(s + p)⊗t₁ᵤ pseudo-Jahn–Teller model with a state-dependent frequency: second level of a sector

A level |s⟩ (σz = −1) and three degenerate levels |i⟩ (σz = +1) are mixed by three degenerate vibrations aᵢ. Their number of quanta, N = Σaᵢ†aᵢ, has no cut-off, and in units of one quantum
H = N + 0.5σz + 0.5σzN + Σᵢ(|s⟩⟨i| + |i⟩⟨s|)(aᵢ + aᵢ†).
Enclose the second-lowest eigenvalue E among the states that H connects to |s⟩ with no quanta.

Bounds are rounded outwards (lower ones down, upper ones up). Gaps come from the printed numbers.

Rotations and reflections leave one state for each N: (Σaᵢ†²)ʲ on the starting state for N = 2j, and Σaᵢ†|i⟩⟨s| on that for N = 2j+1. Raising an |s⟩ state gives Σaᵢaᵢ† = N + 3 as the squared norm, and lowering it gives N. In this chain d(n) = ⟨n|H|n⟩ and β(n) = ⟨n−1|H|n⟩², counting sites from 0.
d(2j) = 2j − 0.5 − 0.5(2j) = j − 0.5, β(2j) = 2j.
d(2j+1) = (2j+1) + 0.5 + 0.5(2j+1) = 3j + 2, β(2j+1) = 2j+3.
Thus d = −0.5, 2, 0.5, 5, 1.5, 8, 2.5, 11, … and β = 0, 3, 2, 5, 4, 7, 6, 9, ….

For any weight q > 0, a link can lower the energy by at most qψ(n)² + (β/q)ψ(n−1)², by a completed square. So H ≥ diag R, with R(n) = d(n) − q(n) − β(n+1)/q(n+1) and q(0) = 0. For the tail, q(2j) = 0.32(2j) and q(2j+1) = 0.8(2j+3) give
R(2j) = j − 0.5 − 0.32(2j) − 1.25 = 0.36j − 1.75,
R(2j+1) = 3j + 2 − 0.8(2j+3) − 3.125 = 1.4j − 3.525.
Beyond site 10, R(n) ≥ R(12) = 0.41 ≥ x = −0.885, so there the pivots of H − x, eliminated inwards by p(n) = d(n) − x − β(n+1)/p(n+1), are at least q(n). From q(11) = 10.4, rounding down:
p(10): 5.385 − 13/10.4 → 4.135
p(9): 14.885 − 10/4.135 → 12.466
p(8): 4.385 − 11/12.466 → 3.502
p(7): 11.885 − 8/3.502 → 9.6
p(6): 3.385 − 9/9.6 → 2.447
p(5): 8.885 − 6/2.447 → 6.433
p(4): 2.385 − 7/6.433 → 1.296
p(3): 5.885 − 4/1.296 → 2.798
p(2): 1.385 − 5/2.798 → −0.402
p(1): 2.885 + 2/0.402 → 7.86
p(0): 0.385 − 3/7.86 → 0.003
With one negative pivot, Sylvester's law of inertia allows at most one level below x, so E ≥ −0.885.

Cutting the chain after site 10 can only raise each level (Ritz). At x = −0.882, rounding up:
p(10): 5.382 → 5.382
p(9): 14.882 − 10/5.382 → 13.024
p(8): 4.382 − 11/13.024 → 3.538
p(7): 11.882 − 8/3.538 → 9.621
p(6): 3.382 − 9/9.621 → 2.447
p(5): 8.882 − 6/2.447 → 6.431
p(4): 2.382 − 7/6.431 → 1.294
p(3): 5.882 − 4/1.294 → 2.791
p(2): 1.382 − 5/2.791 → −0.409
p(1): 2.882 + 2/0.409 → 7.772
p(0): 0.382 − 3/7.772 → −0.004
Two are negative, so E < −0.882.

Likewise, with more digits and enough sites to converge, for levels 1 to 3:
level | uncoupled | lower | upper
1 | −0.5 | −1.8026 | −1.8025
2 | 0.5 | −0.8837 | −0.8836
3 | 1.5 | −0.0339 | −0.0338
Levels 2 and 3 stay at least 0.849 apart.

Levels 1 to 3 have the mean spacing D ≈ 0.884. Each row is a separate certificate, whose pivots keep more digits than the worked ones.
last site kept | lower (pivots) | upper (chain cut there) | gap/D | time
1 | −2.13 (tail) | 2.89 | 5.7 | 3 ms
3 | −1.03 (tail) | −0.44 | 0.67 | 3 ms
5 | −0.93 | −0.80 | 0.15 | 3 ms
8 | −0.8850 | −0.8816 | 0.0038 | 3 ms
11 | −0.883607 | −0.883591 | 1.8e-5 | 3 ms
14 | −0.883600680 | −0.883600647 | 3.7e-8 | 4 ms
(tail): set by the least R further out.

The uncertified eigenvector's largest weights are 31% on site 0, 28% on site 4 and 18% on site 2, with ⟨N⟩ ≈ 2.42 and ⟨σz⟩ ≈ −0.633.